Quantum Max Cut on a graph with 6 vertices and 8 edges

On 6 qubits, hᵢⱼ = (1 − SWAPᵢⱼ)/2 projects on a singlet. Bound the top eigenvalue λ of Σ hᵢⱼ over the 8 edges 1–2, 2–3, 2–5, 3–4, 3–5, 3–6, 4–5, 5–6.

Bounds are rounded outwards (lower ones down, upper ones up). Percentages come from the printed bounds, and the share of λ that the matching achieves is rounded down.

Any state's score bounds λ from below. A maximum cut, {1,3,5} | {2,4,6}, misses 3–5, and scores 7/2 as a product state. Singlets on the matching 1–2, 3–6, 4–5 leave 1/4 on the other edges, and score 3 + 5/4 = 4.25.

From above, a star of d edges has Σh ≤ (d+1)/2, so the positive parts of 2⟨h⟩ − 1 form a fractional matching. Its dual, yᵢ + yⱼ ≥ 1 with y = 1 on {1,3,5} (0 elsewhere), gives λ ≤ (8 + 3)/2 = 5.5.

Squares of Hermitian operators are nonnegative, and expand by h² = h and {hᵢⱼ, hᵢₖ} = (hᵢⱼ + hᵢₖ − hⱼₖ)/2. Images are under the 4 symmetries generated by (4 6) and (3 5).
  (10 − 8h₁₂ − 3(h₂₃ + h₂₅))² = 100 − 72h₁₂ − 34.5(h₂₃ + h₂₅) − 12(h₁₃ + h₁₅) − 4.5h₃₅, weight 2
  (5 − h₂₃ − 3(h₃₄ + h₃₅ + h₃₆))² = 25 − 4.5(h₂₃ + h₄₅ + h₄₆ + h₅₆) − 10.5(h₃₄ + h₃₅ + h₃₆) − 1.5(h₂₄ + h₂₅ + h₂₆), weight 1, 2 images
  (7 − 2h₂₃ − 4(h₃₄ + h₃₆) − 5h₃₅)² = 49 − 11h₂₃ − 18(h₃₄ + h₃₆) − 20h₃₅ − 4(h₂₄ + h₂₆) − 5h₂₅ − 10(h₄₅ + h₅₆) − 8h₄₆, weight 5, 2 images
The weighted sum is ≥ 0, with constant 2×100 + 2×25 + 2×5×49 = 740. Dropping non-edges, each coefficient of −h should reach 155:
  1–2: 2×72 = 144, short by 11
  2–3, 2–5: 2×34.5 + 4.5 + 1.5 + 5×11 + 5×5 = 155
  3–4, 3–6, 4–5, 5–6: 10.5 + 4.5 + 5×18 + 5×10 = 155
  3–5: 2×4.5 + 2×10.5 + 2×5×20 = 230
Since h ≤ 1, λ ≤ (740 + 11)/155 < 4.8452.

Diagonalization certifies 4.78077 ≤ λ ≤ 4.78078. Measured from the lower end, the stars are 15% off and these squares 1.3%. At level k of a hierarchy, a semidefinite program finds the best sum of squares of degree-k polynomials in Paulis or swaps:
  Pauli level 1 (8 moments): λ ≤ 6.5001, 36% off
  swap level 1 (25 moments): λ ≤ 4.78078, <0.001% off
  Pauli level 2 (25 moments): λ ≤ 4.78078, <0.001% off
  swap level 2 (31 moments): λ ≤ 4.78078, <0.001% off

Total spin 3 scores 0. For each lower total spin S, the top eigenvalue, and its bound from swap level 1 with ⟨hS²⟩ = S(S+1)⟨h⟩ imposed:
  S = 2, irrep [5,1], dimension 6 − 1 = 5: x/2 ≈ 2.618, where x² − 6x + 4 = 0; bound 2.619
  S = 1, irrep [4,2], dimension 15 − 6 = 9: x/2 ≈ 4.217, where x³ − 17x² + 86x − 116 = 0; bound 4.221
  S = 0, irrep [3,3], dimension 20 − 15 = 5: x/2 ≈ 4.781, where x² − 15x + 52 = 0; bound 4.781
Only S = 0 has a bound reaching λ.

By the printed squares alone, the matching achieves 4.25/4.8452 ≥ 87.7% of λ.